Proving Temple's hypothesis for ¹Σ⁺, ³Σ⁺ and ³Π in BHeH⁶⁺ (line with spacings R and 2R, R = 1 bohr)

Two electrons move in the continuum around fixed nuclei: He, B and H lie on a line in that order, with spacings R and 2R, where R = 1. In atomic units Ĥ = h₁ + h₂ + 1/r₁₂, with h = −∇²/2 − 2/r_He − 5/r_B − 1/r_H. Energies omit the nuclear repulsion, 10/1 + 5/2 + 2/3 ≈ 13.167. The point group is C∞v, of whose rotations about the z axis only multiples of 45° are used to sort the states. In each of the sectors ¹Σ⁺ (totally symmetric), ³Σ⁺ and ³Π (transforming like x), the levels are E₀ ≤ E₁ ≤ …, with each multiplet counted once. How much repulsion must a bound on E₁ keep for Temple's inequality to bound E₀?

Bounds are rounded outwards (lower ones and ρ down, upper ones up). Gaps and widths come from the printed numbers, and the gaps are rounded up.

For a normalized ψ of K symmetrized correlated Gaussians, λ = ⟨Ĥ⟩ is an upper bound and r = (Ĥ − λ)ψ is the residual. If λ < ρ ≤ E₁, then (Ĥ − E₀)(Ĥ − ρ) ≥ 0, which gives Temple's E₀ ≥ λ − ‖r‖²/(ρ − λ). Even with half its kinetic energy, h is certified to stay above −30. So with T the electrons' kinetic energy and any s > 0, Ĥ + c ≥ (T + s)/2 for c = 60 + s/2. Dividing the product by Ĥ + c discounts the residual's short wavelengths, and gives the weighted bound E₀ ≥ λ − μ(ρ + c)/(ρ − λ) for a certified μ ≥ 2⟨r|(T + s)⁻¹|r⟩. Both norms are rounded up far enough to cover the rounding of λ.

The states of h below −2.58 are counted by the eigenvalues above 1 of its Birman–Schwinger kernel. Expanding that in 1518 Sturmians, with a bound on the rest, shows that eigenvalue number 15 is at most 0.943, so there are only 14: 6×σ + 3×π + δ. Gaussian orbitals |i⟩ approximate those, and 6×σ + 3×π + δ more, marked °, allow for correlation. Bounds on their residuals prove h ≥ Σ eᵢ|i⟩⟨i| − 2.58(1 − P), where P projects on all 28. These are the main ones used below, with their radius about the centre of charge, their mean inverse distance from each kind of centre (which shows where they sit) and their e:

orbital | √⟨r²⟩ | ⟨1/r_He⟩ | ⟨1/r_B⟩ | ⟨1/r_H⟩ | e
1σ | 0.348 | 1.02 | 4.99 | 0.50 | −15.017
2σ | 1.03 | 2.31 | 1.31 | 0.37 | −7.019
1π | 0.988 | 0.90 | 1.35 | 0.45 | −5.280
3σ | 1.17 | 0.62 | 1.31 | 0.68 | −4.997
4σ | 1.4 | 1.08 | 0.95 | 0.56 | −3.688
5σ | 2.0 | 0.75 | 0.74 | 0.75 | −3.271
2π | 1.6 | 0.80 | 0.76 | 0.45 | −3.196
6σ | 2.2 | 0.61 | 0.70 | 0.71 | −2.881
3π | 2.1 | 0.52 | 0.69 | 0.43 | −2.744
7σ° | 1.5 | 1.24 | 1.09 | 0.51 | −1.946
8σ° | 1.8 | 0.85 | 0.93 | 0.61 | −1.500
10σ° | 1.1 | 2.53 | 1.92 | 0.46 | 0.349
12σ° | 0.70 | 1.65 | 6.53 | 0.48 | 6.269

Without repulsion a configuration has its bare energy, the sum of its e. A state with an electron outside P is only known to lie above −15.017 − 2.58 = −17.597, a ceiling on every bound from these orbitals. Bazley's projection restores part of the repulsion: by Cauchy–Schwarz, 1/r₁₂ is at least the operator that is (Q r₁₂ Q)⁻¹ on a set Q of configurations and 0 elsewhere, so that replacement lowers every level. A bound is set either by an eigenvalue of the matrix inside Q or by something left outside. Q starts from the lowest two configurations. Each later step adds the lowest one outside if that holds the bound down, and otherwise the one that gains most at that step. The first few give a certificate: with their bare energies D on a diagonal and a rounded matrix M ≥ Q r₁₂ Q, completing squares in D + M⁻¹ − x leaves as many negative ones as there are eigenvalues below x. That is done with the exact M⁻¹ and shown rounded, without terms under 0.0005, and rounding M and x can leave it a little below the table's row for the same configurations. The conclusions use each table's last row, and not these short certificates. Each table also shows how far below λ the two bounds on E₀ fall with that ρ, rounded up.

¹Σ⁺ has 12·13/2 (σ⊗σ) + 6·7/2 (π⊗π) + 2·3/2 (δ⊗δ) = 102 configurations. With K = 128 (16 s), λ = −27.0736992, ‖r‖² = 3.24, s = 20, c = 70 and μ = 3.94×10⁻⁶.

added to Q | its bare energy | ρ set by | ρ | ρ − λ | Temple gap | weighted gap
nothing |  | 1σ 2σ | −22.036 | 5.0376992 | 0.644 | 0.0000376
(1σ)² | −15.017 − 15.017 = −30.034 | 1σ 2σ | −22.036 | 5.0376992 | 0.644 | 0.0000376
1σ 2σ | −15.017 − 7.019 = −22.036 | Q's matrix | −20.999 | 6.0746992 | 0.534 | 0.0000318
1σ 5σ | −15.017 − 3.271 = −18.288 | Q's matrix | −20.970 | 6.1036992 | 0.531 | 0.0000317
1σ 8σ° | −15.017 − 1.500 = −16.517 | Q's matrix | −20.952 | 6.1216992 | 0.530 | 0.0000316
1σ 4σ | −15.017 − 3.688 = −18.705 | Q's matrix | −20.934 | 6.1396992 | 0.528 | 0.0000315
1σ 12σ° | −15.017 + 6.269 = −8.748 | Q's matrix | −20.919 | 6.1546992 | 0.527 | 0.0000315
all 102 |  | Q's matrix | −20.821 | 6.2526992 | 0.519 | 0.0000310

Dropping the repulsion already gives ρ > λ. For the first three, with x = −20.971:

rows of M | rows of M⁻¹, to four decimals | diagonal of D + M⁻¹ − x
0.440  −0.084  −0.009 | 2.3129  0.2062  0.0377 | −6.7501
−0.084  0.986  −0.240 | 0.2062  1.0654  0.1382 | 0.0004
−0.009  −0.240  1.864 | 0.0377  0.1382  0.5545 | 3.2375

The quadratic form is about −6.750(v₁ − 0.031v₂ − 0.006v₃)² + 3.238(v₃ + 0.043v₂)² + 0.0007v₂². Outside Q nothing is below 1σ 3σ at −20.014, so E₁ ≥ −20.971, against the table's −20.970.

³Σ⁺ has 12·11/2 (σ⊗σ) + 6·5/2 (π⊗π) + 2·1/2 (δ⊗δ) = 82 configurations. With K = 256 (49 s), λ = −20.951341, ‖r‖² = 2.38, s = 20, c = 70 and μ = 5.04×10⁻⁶.

added to Q | its bare energy | ρ set by | ρ | ρ − λ | Temple gap | weighted gap
nothing |  | 1σ 3σ | −20.014 | 0.937341 | 2.54 | 0.000269
1σ 2σ | −15.017 − 7.019 = −22.036 | 1σ 3σ | −20.014 | 0.937341 | 2.54 | 0.000269
1σ 3σ | −15.017 − 4.997 = −20.014 | Q's matrix | −19.140 | 1.811341 | 1.32 | 0.000142
1σ 6σ | −15.017 − 2.881 = −17.898 | Q's matrix | −19.115 | 1.836341 | 1.30 | 0.000140
1σ 7σ° | −15.017 − 1.946 = −16.963 | Q's matrix | −19.100 | 1.851341 | 1.29 | 0.000139
1σ 10σ° | −15.017 + 0.349 = −14.668 | Q's matrix | −19.094 | 1.857341 | 1.29 | 0.000139
1σ 12σ° | −15.017 + 6.269 = −8.748 | Q's matrix | −19.086 | 1.865341 | 1.28 | 0.000138
all 82 |  | Q's matrix | −19.036 | 1.915341 | 1.25 | 0.000135

Dropping the repulsion already gives ρ > λ. For the first three, with x = −19.116:

rows of M | rows of M⁻¹, to four decimals | diagonal of D + M⁻¹ − x
1.036  −0.050  0.085 | 0.9696  0.0329  −0.0342 | −1.9504
−0.050  1.148  −0.313 | 0.0329  0.9090  0.1338 | 0.0110
0.085  −0.313  2.106 | −0.0342  0.1338  0.4961 | 1.7141

The quadratic form is about −1.950(v₁ − 0.017v₂ + 0.018v₃)² + 1.715(v₃ + 0.078v₂)² + 0.0012v₂². Outside Q nothing is below 1σ 4σ at −18.705, so E₁ ≥ −19.116, against the table's −19.115.

³Π has 12·6 (σ⊗π) + 6·2 (π⊗δ) = 84 configurations. With K = 256 (59 s), λ = −19.145843, ‖r‖² = 2.83, s = 20, c = 70 and μ = 2.28×10⁻⁵. This ψ also reaches ³Φ, which Bazley's bound puts above −17.597.

added to Q | its bare energy | ρ set by | ρ | ρ − λ | Temple gap | weighted gap
nothing |  | 1σ 2π | −18.213 | 0.932843 | 3.04 | 0.001266
1σ 1π | −15.017 − 5.280 = −20.297 | 1σ 2π | −18.213 | 0.932843 | 3.04 | 0.001266
1σ 2π | −15.017 − 3.196 = −18.213 | 1σ 3π | −17.761 | 1.384843 | 2.05 | 0.000861
1σ 3π | −15.017 − 2.744 = −17.761 | ceiling | −17.597 | 1.548843 | 1.83 | 0.000772

Dropping the repulsion already gives ρ > λ. For the first three, with x = −17.569:

rows of M | rows of M⁻¹, to four decimals | diagonal of D + M⁻¹ − x
0.993  −0.079  −0.284 | 1.0534  0.0527  0.1473 | −1.6746
−0.079  1.561  0.006 | 0.0527  0.6433  0.0055 | −0.0007
−0.284  0.006  2.029 | 0.1473  0.0055  0.5135 | 0.3215

The quadratic form is about −1.675(v₁ − 0.031v₂ − 0.088v₃)² + 0.334(v₃ + 0.030v₂)² + 0.0006v₂². Outside Q nothing is below the ceiling at −17.597, so E₁ ≥ −17.597.

Below, E₀ is enclosed by λ and the smallest gap. Separate Ritz calculations bound E₁ from above. The width of E₀'s enclosure is given relative to the ionization energy (the ion's ground energy, from a separate trial function, less this level's upper bound: −15.015 + 27.073 = 12.058 for ¹Σ⁺, −15.015 + 20.951 = 5.936 for ³Σ⁺, −15.015 + 19.145 = 4.130 for ³Π).

sector | leading configurations of E₀ → E₁ (uncertified) | E₀ | width | E₁ | E₁ − E₀
¹Σ⁺ | (1σ)² (98%) → 1σ 2σ (98%) | [−27.0737302, −27.0736992] | 0.00026% | [−20.821, −20.778] | [6.252, 6.296]
³Σ⁺ | 1σ 2σ (99%) → 1σ 3σ (97%) | [−20.951476, −20.951341] | 0.0023% | [−19.036, −19.024] | [1.915, 1.928]
³Π | 1σ 1π (98%) → not identified | [−19.146615, −19.145843] | 0.019% | [−17.597, −17.476] | [1.548, 1.671]

The second Ritz value of ψ's Gaussians, −20.749 in ¹Σ⁺ and −19.021 in ³Σ⁺, is above E₁ and would be a false ρ. The lowest triplet is ³Σ⁺, as the same methods give ³Π ≥ −19.146615 and at least −17.597 in every other sector.